The lowest band of a two-dimensional electron in a reversing magnetic field

H = −∂²/∂x² + (−i∂/∂y − A(x))² + V(x) acts in the continuum plane. The field B = A′ is 1 for x < 0, −1 for 0 < x < 2, 0.5 for 2 < x < 3 and 1 for x > 3, and A(0) = 0. V is 0.5 for 2 < x < 3, and otherwise 0. Enclose E, the bottom of the spectrum.

Bounds are rounded outwards (lower ones down, upper ones up), and the least values of G and the parabolas' minima are rounded down. Gaps come from the printed numbers.

Here A = x, −x, ½x − 3 and x − 4.5 in turn. For ψ = e^(iky)f(x), the potential for f is (A − k)² + V, with lowest level E(k). The commutator of the two velocities gives H ≥ B + V ≥ −1. Keeping some kinetic energy, H ≥ −0.96∂²/∂x² + 0.2B + V, a potential with steps 0.2, −0.2, 0.6 and 0.2 whose spectrum starts above 0.133.

From above, take f = 15 + 2x − x² on −3 < x < 5, and 0 elsewhere.
x | ∫f² | ∫f′² | ∫Af² | ∫A²f²
−3 to 0 | 1503/5 | 84 | −2619/10 | 12069/35
0 to 2 | 7366/15 | 8/3 | −7366/15 | 68168/105
2 to 3 | 2813/15 | 28/3 | −3979/12 | 247843/420
3 to 5 | 1696/15 | 224/3 | −1616/15 | 12728/105
The best k is ⟨A⟩ ≈ −1.09157, with energy 0.1563 + 1.5613 − 1.1915 + 0.0858 (the last from V), so E ≤ 0.612.

At k = −0.9, for any continuous F, expanding ∫(f′ + Ff)² ≥ 0 bounds E(k) by the least of G = F′ − F² + (A + 0.9)² + V.
x | F | G | least
below −1.5 | 0.32 + 0.8x | 1.5076 + 1.288x + 0.36x² | 0.355
−1.5 to −1 | 0.32 + 0.8x | 1.5076 + 1.288x + 0.36x² | 0.385
−1 to −0.5 | 0.12 + 0.6x | 1.3956 + 1.656x + 0.64x² | 0.379
−0.5 to 0 | −0.06 + 0.24x | 1.0464 + 1.8288x + 0.9424x² | 0.367
0 to 0.5 | −0.06 + 0.2x | 1.0064 − 1.776x + 0.96x² | 0.358
0.5 to 1 | −0.16 + 0.4x | 1.1844 − 1.672x + 0.84x² | 0.352
1 to 1.5 | −0.16 + 0.4x | 1.1844 − 1.672x + 0.84x² | 0.352
1.5 to 2 | 0.14 + 0.2x | 0.9904 − 1.856x + 0.96x² | 0.366
2 to 2.5 | 2.22 − 0.84x | −0.8584 + 1.6296x − 0.4556x² | 0.368
2.5 to 3 | 1.32 − 0.48x | 2.6876 − 0.8328x + 0.0196x² | 0.365
above 3 | −2.22 + 0.7x | 8.7316 − 4.092x + 0.51x² | 0.523
So E(−0.9) ≥ 0.352, against an uncertified estimate of 0.551.

Outside −4.5 ≤ k ≤ 2.5, |A − k| ≥ 2.5 for 0 ≤ x ≤ 3. Any zero of A − k then has 2.5 magnetic lengths of uniform field on each side. Cut out with Neumann ends, that oscillator starts above 0.98|B|, and the potential is higher everywhere else, so E(k) ≥ 0.98. In between, E(k) − k² is a minimum of functions linear in k, so it's concave and lies above its chords. Fine step potentials bound E(k) at each node:
k | E(k) ≥ | parabola below E back to the last node (rounded) | its minimum
−4.5 | 0.999 | – | –
−3.6 | 0.999 | k² + 8.1000k + 17.1990 | 0.796 at −4.05
−2.7 | 0.999 | k² + 6.3000k + 10.7190 | 0.796 at −3.15
−1.7 | 0.746 | k² + 4.1470k + 4.9059 | 0.606 at −2.07
−1.2 | 0.579 | k² + 2.5660k + 2.2182 | 0.572 at −1.28
−1 | 0.555 | k² + 2.0800k + 1.6350 | 0.553 at −1.04
−0.9 | 0.551 | k² + 1.8600k + 1.4150 | 0.550 at −0.93
−0.8 | 0.553 | k² + 1.7200k + 1.2890 | 0.549 at −0.86
−0.7 | 0.564 | k² + 1.6100k + 1.2010 | 0.553 at −0.8
−0.3 | 0.724 | k² + 1.4000k + 1.0540 | 0.564 at −0.7
0.7 | 0.999 | k² − 0.1250k + 0.5965 | 0.592 at 0.06
1.6 | 0.999 | k² − 2.3000k + 2.1190 | 0.796 at 1.15
2.5 | 0.999 | k² − 4.1000k + 4.9990 | 0.796 at 2.05
The weakest stretch, −0.9 to −0.8, gives E ≥ 0.549.

Finite elements at k = −0.882 give E ≤ 0.55122. Adding nodes where the bound is weakest, with each E(k) bounded to five places:
nodes | weakest k | lower | gap/max abs(B) | seconds
2 | −1.00 | −12 | 13 | 0.9
4 | 0.69 | −2.3 | 2.9 | 2
7 | −3.60 | 0.18 | 0.37 | 3
11 | −0.90 | 0.5446 | 0.0066 | 4
16 | −0.89 | 0.55109 | 1.3e-4 | 5
With 16 nodes, the parabolas stay above the unrounded upper bound outside [−0.9, −0.86], so any minimizing k lies there.

At k = −0.882, ⟨x⟩ ≈ 0.45, ⟨(A − k)²⟩ ≈ 0.330 and E″ ≈ 0.72, and the regions hold 0.39602, 0.48394, 0.06379 and 0.05625 of the state (uncertified). The band dips at least 0.448 below the bulk Landau level 1.